Bounds from the relative motion of a pair: 5 spin-polarized electrons in a 3D trap at coupling 6

In the 3D continuum and in oscillator units, 5 spin-polarized electrons have H = Σ (pᵢ² + rᵢ²)/2 + Σ 6/rᵢⱼ, with ten pairs. Bound the lowest energy E.

Final and intermediate bounds are rounded outwards (lower ones down, upper ones up), with their coefficients rounded in the safe direction. Gaps come from the printed bounds.

1. Hall and Post's identity. Σ pᵢ² = ((Σ pᵢ)² + Σ (pᵢ − pⱼ)²)/5, and the same holds for positions. So H is the centre of mass, at 3/2, plus 2/5 of a sum over pairs of h = −∇² + r²/4 + 15/r. All 10 pairs are odd in r.

2. The pair. If φu > 0 and Q = r(h − ε)(φu)/φ ≥ 0, then h ≥ ε at that angular momentum, by Barta's inequality. The polynomial u is the series solution of Q = 0, cut off and rounded down.
Odd pairs are lowest at ℓ = 1.
ε = 7.9, φ = r·exp(−0.115r²): Q = −ru″ − (4 − 0.46r²)u′ + (15 − 6.75r + 0.1971r³)u.
Then u = 1 + 3.7r gives Q ≥ 0.2 + 48.7r − 23.3r² + 0.197r³ + 0.729r⁴ ≥ r(r − 3.176)²(4.8276 + 0.729r), term by term.
ε = 8.13, φ = r·exp(−0.18r²): Q = −ru″ − (4 − 0.72r²)u′ + (15 − 6.33r + 0.1204r³)u.
Then u = 1 + 3.75r + 4.99r² gives Q ≥ 0.02r + 53.81r² − 24.29r³ + 0.4515r⁴ + 0.6007r⁵ ≥ r²(r − 3.43)²(4.572 + 0.6007r), term by term.
ε = 8.22, φ = r·exp(−0.2r²): Q = −ru″ − (4 − 0.8r²)u′ + (15 − 6.22r + 0.09r³)u.
Then u = 1 + 3.75r + 5.00r² + 3.03r³ gives Q ≥ 0.03r + 0.135r² + 22.44r³ − 11.24r⁴ + 0.45r⁵ + 0.2727r⁶ ≥ r³(r − 3.198)²(2.1941 + 0.2727r), term by term.
ε = 8.30, φ = r·exp(−0.23r²): Q = −ru″ − (4 − 0.92r²)u′ + (15 − 6r + 0.0384r³)u.
Then u = 1 + 3.75r + 5.02r² + 3.12r³ + 0.926r⁴ gives Q ≥ 0.05r + 0.09r² + 0.0272r³ + 3.925r⁴ − 1.956r⁵ + 0.1198r⁶ + 0.03555r⁷ ≥ r⁴(r − 3.31)²(0.3551 + 0.03555r), term by term.
The first polynomial gives E ≥ 3/2 + 4·7.9 = 33.1, and the last E ≥ 3/2 + 4·8.30 = 34.7.

3. A tangent instead. 1/r is convex in r², so 1/r ≥ 3/(2d) − r²/(2d³) for any d > 0, which leaves a solvable oscillator. The sum of rᵢⱼ² is the particle number times the sum of squared distances from the centre of mass, so only the relative modes soften, to a frequency Ω. Here Ω² = 1 − 30/d³ and the constant is 90/d. Filling shells, the relative modes give at least 11Ω. At and near the optimized d:
d = 3.4: Ω = √(1 − 30/3.4³) ≥ 0.4865 and E ≥ 3/2 + 11·0.4865 + 90/3.4 ≥ 33.32
d = 4.2: Ω = √(1 − 30/4.2³) ≥ 0.7714 and E ≥ 3/2 + 11·0.7714 + 90/4.2 ≥ 31.41

4. A trial state. Fill the unit oscillator's orbitals, labelled by Cartesian quanta: (0,0,0) (1,0,0) (0,1,0) (0,0,1) (1,1,0) for all spins parallel. The pair distribution follows from the form factors ⟨a|e^(ik·r)|b⟩, quoted without e^(−x/2), where x = k²/2. Each mode contributes the Laguerre polynomial Lₙ(y) on the diagonal, and the squared modulus (m!/n!)y^(n−m)[Lₘ^(n−m)(y)]² between m < n quanta, with y half the square of that component of k. The squared form factors between different orbitals average to x/3 for (0,0,0)(1,0,0), (0,0,0)(0,1,0), (0,0,0)(0,0,1); x²/15 for (0,0,0)(1,1,0), (1,0,0)(0,1,0), (1,0,0)(0,0,1), (0,1,0)(0,0,1); x/3 − 2x²/15 + x³/35 for (1,0,0)(1,1,0), (0,1,0)(1,1,0); x³/105 for (0,0,1)(1,1,0).
Averaged over directions, the square of the diagonal form factors' sum is 25 − 50x/3 + 53x²/15 − 26x³/105 + x⁴/105.
Exchange removes the sum of all squared moduli, 5 + 19x²/15 + 2x³/105 + x⁴/105.
Halving the rest, Σ⟨e^(ik·rᵢⱼ)⟩ = (10 − 25x/3 + 17x²/15 − 2x³/15)e^(−x). By Fourier transformation, xʲe^(−x) adds to ⟨rˢ⟩ the Gaussian's value times (−s/2)(1 − s/2)…(j − 1 − s/2).
In Σ⟨1/rᵢⱼ⟩ the powers of x count as 1, 1/2, 3/4, 15/8 times √(2/π), which gives (10 − 25/6 + 0.85 − 1/4)·√(2/π) ≤ 5.1331.
No particle can lose a quantum, so the centre of mass is in its ground state, and the relative motion has the oscillator energy 5 + 6 = 11, half of it kinetic.

5. The upper bound. Stretching only the relative coordinates by t gives ⟨H⟩ ≤ 3/2 + 11/(2t²) + 11t²/2 + 30.799/t. At t = 1.5, E ≤ 36.86.

Result: 34.7 ≤ E ≤ 36.86. Relative to the trial energy's rise above the free level, 36.86 − 25/2 = 24.36, the gaps are 15.4% (first polynomial), 8.9% (last polynomial) and 14.5% (tangent). The pair's numerical solution, which guided each ε, would raise 34.7 to 34.87 (uncertified).

Second case. 5 spin-polarized electrons have H = Σ (pᵢ² + rᵢ²)/2 + Σ 10/rᵢⱼ, with ten pairs.

1. Hall and Post's identity. Σ pᵢ² = ((Σ pᵢ)² + Σ (pᵢ − pⱼ)²)/5, and the same holds for positions. So H is the centre of mass, at 3/2, plus 2/5 of a sum over pairs of h = −∇² + r²/4 + 25/r. All 10 pairs are odd in r.

2. The pair.
Odd pairs are lowest at ℓ = 1.
ε = 10.7, φ = r·exp(−0.11r²): Q = −ru″ − (4 − 0.44r²)u′ + (25 − 9.6r + 0.2016r³)u.
Then u = 1 + 6.2r gives Q ≥ 0.2 + 145r − 56.8r² + 0.201r³ + 1.24r⁴ ≥ r(r − 3.854)²(9.7589 + 1.24r), term by term.
ε = 10.97, φ = r·exp(−0.165r²): Q = −ru″ − (4 − 0.66r²)u′ + (25 − 9.32r + 0.1411r³)u.
Then u = 1 + 6.25r + 14.69r² + 17.39r³ gives Q ≥ 0.03r + 0.105r² + 317.37r³ − 126.77r⁴ + 2.0727r⁵ + 2.4537r⁶ ≥ r³(r − 3.878)²(21.103 + 2.4537r), term by term.
ε = 11.18, φ = r·exp(−0.23r²): Q = −ru″ − (4 − 0.92r²)u′ + (25 − 8.88r + 0.0384r³)u.
Then u = 1 + 6.25r + 14.73r² + 17.69r³ + 12.09r⁴ + 4.855r⁵ + 1.093r⁶ gives Q ≥ 0.07r + 0.08r² + 0.0692r³ + 0.0272r⁴ + 0.050632r⁵ + 7.2248r⁶ − 3.2083r⁷ + 0.18643r⁸ + 0.041971r⁹ ≥ r⁶(r − 3.780)²(0.50373 + 0.041971r), term by term.
The first polynomial gives E ≥ 3/2 + 4·10.7 = 44.3, and the last E ≥ 3/2 + 4·11.18 = 46.22.

3. A tangent instead. Here Ω² = 1 − 50/d³ and the constant is 150/d. Filling shells, the relative modes give at least 11Ω. At and near the optimized d:
d = 3.9: Ω = √(1 − 50/3.9³) ≥ 0.3963 and E ≥ 3/2 + 11·0.3963 + 150/3.9 ≥ 44.32
d = 4.8: Ω = √(1 − 50/4.8³) ≥ 0.7401 and E ≥ 3/2 + 11·0.7401 + 150/4.8 ≥ 40.89

4. A trial state. As in the last case.

5. The upper bound. Stretching only the relative coordinates by t gives ⟨H⟩ ≤ 3/2 + 11/(2t²) + 11t²/2 + 51.331/t. At t = 1.74, E ≤ 49.47.

Result: 46.22 ≤ E ≤ 49.47. Relative to the trial energy's rise above the free level, 49.47 − 25/2 = 36.97, the gaps are 14.0% (first polynomial), 8.8% (last polynomial) and 13.9% (tangent). The pair's numerical solution would raise 46.22 to 46.35 (uncertified).